Order of two Bloch levels at k = (1/2, 1/2, 0) in a body-centred tetragonal lattice with space group I4₁/amd

A particle in the infinite continuum has H = −∇² + V, with

V = 1.5 C₁ + 0.8 C₂
C₁ = cos x cos z − sin y sin z
C₂ = cos 2x cos 2z + cos 2y cos 2z

The coordinates are the phases bᵢ·r of the conventional cell's reciprocal basis, so ∇² = ∂x² + ∂y² + 0.75∂z², with energies in units of ħ²b₁²/2m. Reciprocal vectors G = (h, j, l) have integer entries with h + j + l even, and |G|² = h² + j² + 0.75l².

At Bloch vector k = (1/2, 1/2, 0), sector A is even under (x, y, z) → (y + π/2, x + 3π/2, −z + π/2), and odd under (−y + π/2, −x + 3π/2, z + π/2). Sector B is even under (−y + π/2, −x + 3π/2, z + π/2), and odd under (−x, −y, −z). Bound their lowest levels, E_A and E_B, and Δ = E_B − E_A.

Bounds are rounded outwards (lower ones down, upper ones up), and each term in a sum's upper bound is rounded up. Percentages, and bounds on Δ for this V, come from the printed numbers.

Term by term V ≥ −(1.5×2 + 0.8×2) = −4.6, and subdividing the cell proves V ≥ v = −2.16.

Sector A has symmetrized waves of kinetic energy 1.25, 2.5, 3.25, …, of which eight are needed.

function | kinetic energy t | mean square
f₁ = sin(x/2 − y/2 − z) | 1.25 | 1/2
f₂ = sin(3x/2 − y/2) − sin(x/2 − 3y/2) | 2.5 | 1
f₃ = sin(3x/2 + y/2 − z) − sin(x/2 + 3y/2 + z) | 3.25 | 1
f₄ = sin(x/2 + y/2) cos 2z | 3.5 | 1/4
f₅ = sin(3x/2 − y/2 − 2z) + sin(x/2 − 3y/2 − 2z) | 5.5 | 1
f₆ = sin(5x/2 − y/2 + z) + sin(x/2 − 5y/2 + z) | 7.25 | 1
f₇ = sin(3x/2 + y/2 + 3z) − sin(x/2 + 3y/2 − 3z) | 9.25 | 1
f₈ = sin(5x/2 − y/2 − 3z) + sin(x/2 − 5y/2 − 3z) | 13.25 | 1

C₁f₁ = (1/4) f₂ − (1/2) f₄ + (1/4) f₅
C₂f₁ = −(1/4) f₃ + (1/4) f₆ − (1/4) f₇ + (1/4) f₈
Vf₁ = 0.375 f₂ − 0.2 f₃ − 0.75 f₄ + 0.375 f₅ + 0.2 f₆ − 0.2 f₇ + 0.2 f₈

So f₁ has energy θ = 1.25, and squared couplings (after normalization) w₂ = 0.375²×2 = 0.28125, w₃ = 0.2²×2 = 0.08, w₄ = 0.75²/2 = 0.28125, w₅ = 0.375²×2 = 0.28125, w₆ = 0.2²×2 = 0.08, w₇ = 0.2²×2 = 0.08 and w₈ = 0.2²×2 = 0.08. W = V − v is nonnegative with mean 2.16 in f₁, so Cauchy–Schwarz gives W ≥ |Wf₁⟩⟨Wf₁|/⟨f₁, Wf₁⟩ (Aronszajn). This rank-one term lifts the lowest level of −∇² + v from −0.91 to at least E, for any E between that and the next level, 0.34, at which Σ w/(t + v − E) ≤ 2.16²/(E + 0.91) − 2.16. At E = 0.17 the left side is 0.28125/0.17 + 0.08/0.92 + 0.28125/1.17 + 0.28125/3.17 + 0.08/4.92 + 0.08/6.92 + 0.08/10.92 ≤ 1.655 + 0.087 + 0.241 + 0.089 + 0.017 + 0.012 + 0.008 = 2.109 and the right is at least 2.16, so E_A ≥ 0.17. V averages 0 in f₂, so f₁ + u f₂ has energy (1.25 + 1.5 u + 5 u²)/(1 + 2 u²), and u = −0.26 gives E_A ≤ 1.06.

Sector B starts at t = 0.5, 1.25, 2.5, …, of which eight are needed.

function | t | mean square
g₁ = sin(x/2 + y/2) | 0.5 | 1/2
g₂ = sin(x/2 − y/2 + z) | 1.25 | 1/2
g₃ = sin(3x/2 + y/2 + z) − sin(x/2 + 3y/2 − z) | 3.25 | 1
g₄ = sin(3x/2 + y/2 − z) + sin(x/2 + 3y/2 + z) | 3.25 | 1
g₅ = sin(3x/2 − y/2 + 2z) − sin(x/2 − 3y/2 + 2z) | 5.5 | 1
g₆ = sin(3x/2 − y/2 − 2z) − sin(x/2 − 3y/2 − 2z) | 5.5 | 1
g₇ = sin(5x/2 + y/2 + 2z) + sin(x/2 + 5y/2 − 2z) | 9.5 | 1
g₈ = sin(5x/2 + y/2 − 2z) + sin(x/2 + 5y/2 + 2z) | 9.5 | 1

C₁g₁ = −(1/2) g₂ + (1/4) g₃ + (1/4) g₄
C₂g₁ = −(1/4) g₅ − (1/4) g₆ + (1/4) g₇ + (1/4) g₈
Vg₁ = −0.75 g₂ + 0.375 g₃ + 0.375 g₄ − 0.2 g₅ − 0.2 g₆ + 0.2 g₇ + 0.2 g₈

Here θ = 0.5, and w₂ = 0.75² = 0.5625, w₃ = 0.375²×2 = 0.28125, w₄ = 0.375²×2 = 0.28125, w₅ = 0.2²×2 = 0.08, w₆ = 0.2²×2 = 0.08, w₇ = 0.2²×2 = 0.08 and w₈ = 0.2²×2 = 0.08. Now W has mean 2.16, and E = −1.03 lies between −1.66 and −0.91. The sum is 0.5625/0.12 + 0.5625/2.12 + 0.16/4.37 + 0.16/8.37 ≤ 4.688 + 0.266 + 0.037 + 0.020 = 5.011, against 2.16²/0.63 − 2.16 ≥ 5.245, so E_B ≥ −1.03. V averages 0 in g₂, so g₁ + u g₂ has energy (0.5 − 1.5 u + 1.25 u²)/(1 + u²), and u = 0.62 gives E_B ≤ 0.04.

So far −2.09 ≤ Δ ≤ −0.13, which already puts B lower. Now let P project on a sector's n functions of least kinetic energy, listed above or not. Ritz's upper bound ignores the rest. Schur's lower bound keeps the couplings to them, but lowers V to −2.16 among them. Aronszajn's lowers W = V + 2.16 ≥ 0 to WP(PWP)⁻¹PW, and also bounds the second level, which Temple's inequality needs.

sector | n | Ritz (upper) | Schur | Aronszajn | Temple | (upper − best lower)/splitting | time
A | 1 | 1.25 | 0.00 | 0.17 | no bound | 103% | 2 ms
A | 4 | 1.04 | 0.64 | 0.74 | −0.89 | 29% | 2 ms
A | 9 | 0.926 | 0.890 | 0.892 | 0.730 | 3.2% | 2 ms
A | 20 | 0.9045 | 0.8975 | 0.8976 | 0.8392 | 0.66% | 3 ms
A | 46 | 0.89863 | 0.89848 | 0.89848 | 0.89607 | 0.014% | 7 ms
A | 105 | 0.89849446 | 0.89849362 | 0.89849363 | 0.89846940 | 7.9×10⁻⁵% | 20 ms
B | 1 | 0.50 | −1.29 | −1.03 | no bound | 146% | 2 ms
B | 3 | 0.01 | −0.31 | −0.26 | −0.93 | 26% | 2 ms
B | 7 | −0.112 | −0.161 | −0.158 | −0.317 | 4.4% | 2 ms
B | 16 | −0.136 | −0.152 | −0.152 | −0.236 | 1.5% | 3 ms
B | 36 | −0.14892 | −0.14937 | −0.14936 | −0.15430 | 0.042% | 5 ms
B | 81 | −0.1493147 | −0.1493196 | −0.1493195 | −0.1494173 | 0.00046% | 13 ms

Hence −1.04781396 ≤ Δ ≤ −1.04780833, and B is lower. Among all the levels at this k (uncertified), E_A is shared by bands 3 and 4 and E_B is shared by bands 1 and 2.

First-order perturbation theory gives Δ = −0.75. Second order gives 1.25 − 0.28125/1.25 − 0.08/2 − 0.28125/2.25 − 0.28125/4.25 − 0.08/6 − 0.08/8 − 0.08/12 ≈ 0.764 for A, which is provably too low, by about 13% of |Δ|. For B it gives 0.5 − 0.5625/0.75 − 0.5625/2.75 − 0.16/5 − 0.16/9 ≈ −0.504, which is provably too low, by about 34% of |Δ|.

By Hellmann–Feynman, ⟨C⟩ is a level's slope in that term's amplitude. Every term has mean 0 in f₁ and g₁. The means in the converged states are uncertified, and the last column is proved.

term | mean in state A | in state B | Δ without the term
C₁ | −0.36 | −0.66 | [−0.730, −0.729]
C₂ | −0.08 | −0.05 | [−1.04, −1.03]